Freezing one spin at a time: a lower bound for a C₁₄H₁₄ dication with one hexagon in the Hubbard model

The neutral parent is C₁₄H₁₄, with the SMILES [CH2]C(=C)C(=C)C1=CC=C([CH2])C(=C)C1=C. Its 14 carbons, numbered in that order, have one π orbital each, and the 14 bonds are 1–2–3, 4–5, 6–7–8–9–10, 11–12, 13–14, 2–4, 4–6, 6–13, 9–11 and 11–13. The Hamiltonian is H = −t Σ hᵢⱼ + U Σ nᵢ↑nᵢ↓, where hᵢⱼ = Σσ (c†ᵢσ cⱼσ + h.c.) hops along a bond. Here t = 1 and U = 3, so energies are in units of t.

We bound E₀, the lowest energy of this finite lattice model with 12 π electrons, from below using only 14×14 matrices.

Bounds are rounded outwards (lower ones down, upper ones up), unless marked “about”. Gaps and percentages come from the printed numbers.

The Hückel levels are ±2.381, ±1.954, ±1.414, ±1.305, ±0.758, ±0.486 and 0 (twice), so 12 free electrons close a shell below a gap of 0.486. Minimizing the one-body part and the interaction separately gives about −16.60. From above, the best determinant found, with Sᶻ = 1, gives −9.506 and a matrix-product state of bond dimension 200 gives E₀ ≤ −10.876, a correlation energy of 1.370.

Every multiplet has a state with six electrons of each spin. Write H = H↑ + H↓, where H↑ has the up spins' one-body terms and half of the interaction. The down electrons don't move in H↑ (a Falicov–Kimball model), so its minimum is found by freezing them on six atoms, raising those by 1.5, and filling the lowest six levels. H↓ has the same minimum. There are 3,003 patterns, in 2,211 symmetry classes, and all were bounded in interval arithmetic in 0.2 s. These are the lowest eight and the highest two. A bond is cut if just one of its ends holds a frozen electron.

frozen on | equivalent patterns | bonds cut | moving electrons there | energy ≥
{1, 3, 5, 8, 10, 14} | 1 | 7 | 0.91 | −6.1544
{1, 3, 6, 8, 10, 14} | 1 | 9 | 0.94 | −6.1464
{1, 3, 5, 6, 10, 14} | 1 | 8 | 0.97 | −6.1120
{1, 3, 8, 10, 11, 14} | 1 | 9 | 0.94 | −6.1066
{1, 3, 4, 8, 10, 14} | 1 | 9 | 0.93 | −6.1044
{1, 3, 5, 10, 11, 14} | 1 | 8 | 0.94 | −6.0905
{1, 5, 6, 8, 10, 14} | 2 | 9 | 0.92 | −6.0760
{1, 3, 6, 10, 11, 14} | 1 | 10 | 0.97 | −6.0732
{2, 4, 6, 7, 8, 9} | 1 | 6 | 1.18 | −4.9106
{2, 4, 7, 9, 11, 13} | 1 | 11 | 1.61 | −4.8862

With {1, 3, 5, 8, 10, 14} frozen, the filled levels are −2.242, −1.731, −1.108, −0.862, −0.170 and −0.041, and the next is 1.037. Before rounding, the filled levels add up to the table's first energy, so E₀ ≥ 2×(−6.1544) = −12.3088. That closes 75% of the distance from −16.60 to the upper bound and leaves 105% of the correlation energy.

Nothing yet makes the frozen and the moving electrons share one density, as the two spins do at Sᶻ = 0 in any multiplet. Adding Σ wᵢ(nᵢ↑ − nᵢ↓) to H↑ and subtracting it from H↓ leaves H unchanged, and keeps the halves mirror images. A moving electron now pays wᵢ and a frozen one −wᵢ. The table gives mean densities per spin and atom for the pattern above, each rounded on its own, and tuned values of w, with w₁ = 0.

equivalent atoms | frozen | moving | trial state | w
1, 3 | 1 | 0.14 | 0.32 | 0
2 | 0 | 0.71 | 0.39 | 0.19
4 | 0 | 0.68 | 0.46 | 0.18
5 | 1 | 0.16 | 0.43 | 0.04
6 | 0 | 0.47 | 0.41 | 0.14
7 | 0 | 0.70 | 0.45 | 0.15
8 | 1 | 0.21 | 0.42 | 0.12
9 | 0 | 0.69 | 0.46 | 0.19
10 | 1 | 0.13 | 0.45 | 0.02
11 | 0 | 0.48 | 0.48 | 0.17
12 | 0 | 0.72 | 0.48 | 0.03
13 | 0 | 0.66 | 0.46 | 0.19
14 | 1 | 0.13 | 0.45 | 0.04

lowest patterns now | bonds cut | filled levels' sum ≥ | Σw over the pattern | energy ≥
{1, 4, 7, 8, 10, 13} | 10 | −5.0693 | 0.66 | −5.7293
{4, 7, 10, 12, 13, 14} | 9 | −5.1185 | 0.61 | −5.7285
{1, 3, 4, 5, 7, 13} | 9 | −5.1651 | 0.56 | −5.7251
{1, 3, 4, 6, 8, 14} | 9 | −5.2442 | 0.48 | −5.7242
{1, 4, 6, 8, 11, 14} | 11 | −5.0741 | 0.65 | −5.7241
{1, 3, 4, 6, 8, 11} | 11 | −5.1132 | 0.61 | −5.7232

So E₀ ≥ 2×(−5.7293) = −11.4586, and the gap shrinks by 59%, to 43% of the correlation energy. For other U and electron numbers N the same steps give:

U | N | a lowest pattern at w = 0 | bonds cut | E₀ ≥ | with tuned w | E₀ ≤ (determinant)
−4 | 12 | {2, 4, 7, 9, 12, 13} | 13 | −32.841 | −32.555 | −30.135
0.5 | 12 | {1, 3, 6, 8, 10, 14} | 9 | −15.614 | −15.361 | −15.262
2 | 12 | {1, 3, 6, 8, 10, 14} | 9 | −13.362 | −12.643 | −11.410
4 | 12 | {1, 3, 5, 8, 10, 14} | 7 | −11.512 | −10.570 | −8.091
8 | 12 | {1, 3, 5, 8, 10, 14} | 7 | −9.737 | −8.667 | −5.513
16 | 12 | {1, 3, 5, 8, 10, 14} | 7 | −8.524 | −7.649 | −4.512
3 | 10 | {1, 3, 10, 12, 14} | 5 | −13.591 | −12.105 | −10.408
3 | 14 | {1, 3, 4, 7, 9, 12, 13} | 14 | −10.310 | −10.310 | −8.031